Choosing moments to bound the energy of heptalene in the Hubbard model

The molecule is C₁₂H₁₀, with the SMILES C1=CC=C2C=CC=CC=C2C=C1. Its 12 carbons, numbered in that order, have one π orbital each, and the 13 bonds are 1–2–…–12, 1–12 and 4–10. The Hamiltonian is H = −t Σ hᵢⱼ + U Σ nᵢ↑nᵢ↓, where hᵢⱼ = Σσ (c†ᵢσ cⱼσ + h.c.) hops along a bond. Here t = 1 and U = 4, so energies are in units of t.

E₀ is the lowest energy of this finite lattice model with 12 π electrons. Which of nine families of constraints raise a lower bound on it most cheaply?

Bounds are rounded outwards (lower ones down, upper ones up), and in the table of candidates, shares between 1.5% and 2% are rounded down. Unless stated otherwise, gaps and percentages come from the printed numbers.

The Hückel levels are −2.278, −1.732, −1.481, −1.317, −1, 0, 0.311, 0.705, 1, 1.732, 1.891 and 2.170, so 12 free electrons close a shell below a gap of 0.311, at a total of −15.62. With the interaction, the best determinant found, which breaks spin symmetry with |n↑ − n↓| up to 0.77, gives E₀ ≤ −5.730, and a Lanczos vector of spin 0 over 853,776 determinants gives E₀ ≤ −7.126. Their difference, 1.396, serves as the correlation energy.

A ground state makes the matrix ⟨A†B⟩ positive semidefinite for A, B in any list of operators, and has ⟨A†(Σnᵢ − 12)⟩ = 0, so the least ⟨H⟩ under these conditions is a lower bound. The first list has 1, cᵢσ, nᵢ, nᵢ↑nᵢ↓, cᵢ↑cᵢ↓, the spins Sᵢ and their adjoints. Averaging over spin rotations and the four permutations of the atoms that preserve H leaves 147 unknown moments, and the bound is −15.461. No state has the optimal moments found. They make atom 4 empty, single and double with probabilities p₀ = 0.000, p₁ = 1.000 and p₂ = 0.000, for which Cauchy–Schwarz limits √(⟨h₃₄⟩² + ⟨h₄₅⟩² + ⟨h₄,₁₀⟩²) to √(8p₁)(√p₀ + √p₂) = 0.00, yet they have √(1.064² + 1.064² + 1.006²) = 1.81.

At atom 4 the equations of motion are
  [c₄↑, H] = −c₃↑ − c₅↑ − c₁₀↑ + 4n₄↓c₄↑,
  [n₄↓c₄↑, H] = 4n₄↓c₄↑ − (n₄↓c₃↑ − S⁻₄c₃↓ + c†₃↓c₄↑c₄↓) − (n₄↓c₅↑ − S⁻₄c₅↓ + c†₅↓c₄↑c₄↓) − (n₄↓c₁₀↑ − S⁻₄c₁₀↓ + c†₁₀↓c₄↑c₄↓).
They suggest some of these nine candidates, each taken together with adjoints, spin-rotated images and i ↔ j:
- Hubbard operators: nᵢ↓cᵢ↑ on the 12 atoms
- bond hops: c†ᵢσ cⱼσ′ on the 13 bonds
- spin-dressed electrons: Sᶻᵢcⱼ↑ + S⁻ᵢcⱼ↓ on the 13 bonds
- charge-dressed electrons: nᵢcⱼ↑ on the 13 bonds
- electron triples: cᵢ↑cᵢ↓cⱼ↑ on the 13 bonds
- assisted hops: Σσ (nᵢ,−σ − ½)c†ᵢσ cⱼσ on the 13 bonds
- distant charge dressings: nᵢcₖ↑ on the 16 pairs i, k two bonds apart
- distant hops: c†ᵢσ cₖσ′ on the 16 pairs i, k two bonds apart
- three-site operators: the spin-½ parts of c†cc, one factor per atom, on the 16 connected triples

Each round tries every candidate left. The table gives the share of the remaining gap that it closes, and in brackets the moments that it adds. Of those that close at least 2% and a third of the round's largest share, the best per added moment is kept. A row ends when its family is kept. We stop after five rounds. Figures for sets whose bounds aren't printed use unrounded values.

candidate | round 1 | round 2 | round 3 | round 4 | round 5
Hubbard operators | 83% (55)
bond hops | 78% (197) | 0% (190) | 8% (177) | 4% (315) | 4% (157)
spin-dressed electrons | 0% (160) | 49% (214)
charge-dressed electrons | 56% (160) | 14% (214) | 1.6% (341) | 3% (326) | 12% (693)
electron triples | 0% (108) | 0% (100) | 0% (95) | 0% (90) | 0.4% (63)
assisted hops | 43% (328) | 0% (312) | <0.1% (312) | 1% (525) | 1% (438)
distant charge dressings | 1% (217) | 4% (281) | 2% (462) | 3% (439) | 4% (953)
distant hops | 1% (265) | 0% (257) | 11% (237)
three-site operators | 0% (1182) | 12% (1411) | 24% (1907) | 15% (1864)

round | added | moments | largest block | seconds for the kept set | E₀ ≥ | gap/correlation energy
1 | Hubbard operators | 202 | 8 | 0.1 | −8.555 | 102%
2 | spin-dressed electrons | 416 | 15 | 0.5 | −7.859 | 53%
3 | distant hops | 653 | 16 | 0.7 | −7.782 | 47%
4 | three-site operators | 2517 | 39 | 32 | −7.684 | 40%
5 | bond hops | 2674 | 39 | 36 | −7.659 | 38%

The spin-dressed electrons work together with the Hubbard operators: they raise the bound by under 0.001 in round 1, but by 0.696 in round 2. Once the Hubbard operators are in, the gain from bond hops falls from 6.474 to under 0.001. Leaving one family out of the final set multiplies its gap by 1.74 (Hubbard operators), 1.87 (spin-dressed electrons), 1.03 (distant hops), 1.18 (three-site operators) and 1.05 (bond hops).

Here are some uncertified moments of the optima found, beside the symmetry-averaged trial state's. Spin correlations are left out where the energy needn't fix them yet.

moment | round 1 | round 2 | round 5 | trial state
⟨n₁⟩ | 1.000 | 1.003 | 1.002 | 0.994
⟨n₂⟩ | 1.000 | 0.998 | 0.998 | 1.002
⟨n₃⟩ | 1.000 | 1.003 | 1.004 | 0.997
⟨n₄⟩ | 0.999 | 0.995 | 0.995 | 1.007
⟨n₁↑n₁↓⟩ | 0.088 | 0.095 | 0.096 | 0.096
⟨n₂↑n₂↓⟩ | 0.091 | 0.095 | 0.096 | 0.100
⟨n₃↑n₃↓⟩ | 0.085 | 0.095 | 0.097 | 0.100
⟨n₄↑n₄↓⟩ | 0.105 | 0.112 | 0.113 | 0.119
⟨h₁₂⟩ | 1.028 | 0.994 | 0.980 | 0.968
⟨h₂₃⟩ | 1.057 | 1.027 | 1.018 | 0.952
⟨h₃₄⟩ | 0.937 | 0.923 | 0.914 | 0.975
⟨h₄,₁₀⟩ | 0.815 | 0.771 | 0.766 | 0.463
⟨S₁·S₂⟩ | – | −0.382 | −0.342 | −0.324
⟨S₂·S₃⟩ | – | −0.397 | −0.362 | −0.311
⟨S₃·S₄⟩ | – | −0.333 | −0.290 | −0.313
⟨S₄·S₁₀⟩ | – | −0.194 | −0.183 | −0.022

With the multipliers checked in interval arithmetic, the families kept give −7.659 ≤ E₀ ≤ −7.126. For other values of U, here is the bracket with the first list and Hubbard operators, and the share of it that one more family closes.

U | 1 | 2 | 8 | 16
E₀ ≤ | −12.776 | −10.359 | −4.070 | −2.119
E₀ ≥ | −13.128 | −11.261 | −5.528 | −3.094
bond hops | 0% | 0% | 0% | 0%
spin-dressed electrons | 50% | 46% | 53% | 59%
charge-dressed electrons | 10% | 10% | 17% | 15%
electron triples | 0% | 0% | 0% | 0%
assisted hops | 0% | 0% | 0% | 0%
distant charge dressings | 15% | 8% | 1% | 0.1%
distant hops | 0% | 0% | 0% | 0%
three-site operators | 7% | 8% | 10% | 5%